Exact dimer ground states of a spin-½ chain with two dimers per cell

Each cell n ∈ ℤ has spins aₙ, bₙ, cₙ and dₙ of length ½ (ħ = 1), in that order. With Tₙ = aₙ + bₙ and Uₙ = cₙ + dₙ,

H = D + λV, D = Σₙ [0.5 Tₙ² + 0.5 Uₙ²], V = Σₙ [dₙ·Tₙ₊₁ + dₙ·Tₙ + bₙ·Uₙ + 2 aₙ₊₁·Uₙ].

Singlets on these dimers have energy 0. Bracket the range −λ₋ ≤ λ ≤ λ₊ in which no state is lower.

Bounds are rounded outwards (lower ones down, upper ones up). Percentages come from the printed bounds.

If C is a spin, or a sum of spins, outside a dimer of total spin T, and has length at most ℓ, then −r T²/2 ≤ C·T ≤ ℓ T²/2, with r = 1 for ℓ = ½ and ℓ + 1 otherwise, the triplet being the worst case. H ≥ 0 as long as each dimer's term in D pays for its terms in λV.

For λ > 0, the terms of V, grouped by dimer, obey (dₙ₋₁ + dₙ)·Tₙ ≥ −2 Tₙ²/2 and (bₙ + aₙ₊₁)·Uₙ + aₙ₊₁·Uₙ ≥ −(2 + 1) Uₙ²/2, so λ₊ ≥ 1/3. H is also the sum of the translates of

0.25 T₁² + 0.25 T₂² + 0.5 U₁² + λ[d₁·T₂ + d₁·T₁ + b₁·U₁ + 2 a₂·U₁],

which on a₁…b₂ first turns negative at |λ| = 0.4236 for total spin 0, 0.4129 for 1 and 0.6797 for 2 (and no sooner for any other), so λ₊ ≥ 0.412.

Any state with ⟨λV⟩ < 0 wins once |λ| > ⟨D⟩/|⟨V⟩|. Trial states that gained little or nothing are left out. As a product state that repeats every cell, couple b₁ with c₁ to a singlet, so that ⟨b₁·c₁⟩ = −3/4; likewise d₁ with a₂. Per cell this has ⟨D⟩ = 3/2 and ⟨V⟩ = −3, so λ₊ ≤ 1/2. The best state of a finite run, with singlets elsewhere, gives λ₊ ≤ 0.4946 on c₁…b₃ (total spin 1), 0.4754 on a₁…b₃ (0) and 0.4623 on c₁…b₄ (1). Matrix-product states of bond dimension χ give λ₊ ≤ 1.6703/3.8998 ≤ 0.4284 (χ = 4) and 1.6045/3.7740 ≤ 0.4252 (χ = 8). The shares printed above for a₁…b₂ are rounded, so its optimized bound below is higher. Sharing each term among its copies in a cluster, equally or optimally, gives these lower bounds on λ₊:

best cluster tried of each length | equal shares | optimized | short of 0.4252 by | time
a₁…b₂ | 0.412 | 0.413 | 2.9% | 0.03 s
d₁…b₃ | 0.399 | 0.414 | 2.6% | 0.03 s
c₁…b₃ | 0.377 | 0.4182 | 1.6% | 0.05 s
b₁…b₃ | 0.380 | 0.4184 | 1.6% | 0.08 s
a₁…b₃ | 0.404 | 0.4207 | 1.1% | 0.2 s
d₁…b₄ | 0.404 | 0.4207 | 1.1% | 0.8 s
c₁…b₄ | 0.393 | 0.4225 | 0.63% | 5 s

So 0.4225 ≤ λ₊ ≤ 0.4252. The lower bound comes from the row c₁…b₄, and the upper from the state with χ = 8, by separate certificates that are not printed.

For λ < 0, the terms of −V, grouped by dimer, obey −(dₙ₋₁ + dₙ)·Tₙ ≥ −Tₙ²/2 and −(bₙ + aₙ₊₁)·Uₙ − aₙ₊₁·Uₙ ≥ −(1 + 1/2) Uₙ²/2, so λ₋ ≥ 2/3. H is also the sum of the translates of

0.25 T₁² + 0.25 T₂² + 0.5 U₁² + λ[d₁·T₂ + d₁·T₁ + b₁·U₁ + 2 a₂·U₁],

which on a₁…b₂ first turns negative at |λ| = 0.8090 for total spin 1, 0.7891 for 2 and 0.8000 for 3 (and no sooner for any other), so λ₋ ≥ 0.789.

As a product state that repeats every cell, point a₁, b₁, c₁, d₁ up. Per cell this has ⟨D⟩ = 2 and ⟨V⟩ = 5/2, so λ₋ ≤ 4/5. Matrix-product states give λ₋ ≤ 1.7655/2.2152 ≤ 0.797 (χ = 8). The shares printed above for a₁…b₂ are rounded, so its optimized bound below is higher. Clusters give these lower bounds on λ₋:

best cluster tried of each length | equal shares | optimized | short of 0.797 by | time
a₁…b₂ | 0.7891 | 0.7894 | 0.95% | 0.03 s
a₁…c₂ | 0.7891 | 0.7894 | 0.95% | 0.03 s
c₁…b₃ | 0.701 | 0.7935 | 0.44% | 0.06 s
b₁…b₃ | 0.7219 | 0.7938 | 0.40% | 0.09 s
a₁…b₃ | 0.750 | 0.7949 | 0.26% | 0.2 s
d₁…b₄ | 0.757 | 0.7949 | 0.26% | 0.8 s
c₁…b₄ | 0.729 | 0.7953 | 0.21% | 4 s

So 0.7953 ≤ λ₋ ≤ 0.797. The lower bound comes from the row c₁…b₄, and the upper from the state with χ = 8, by separate certificates that are not printed.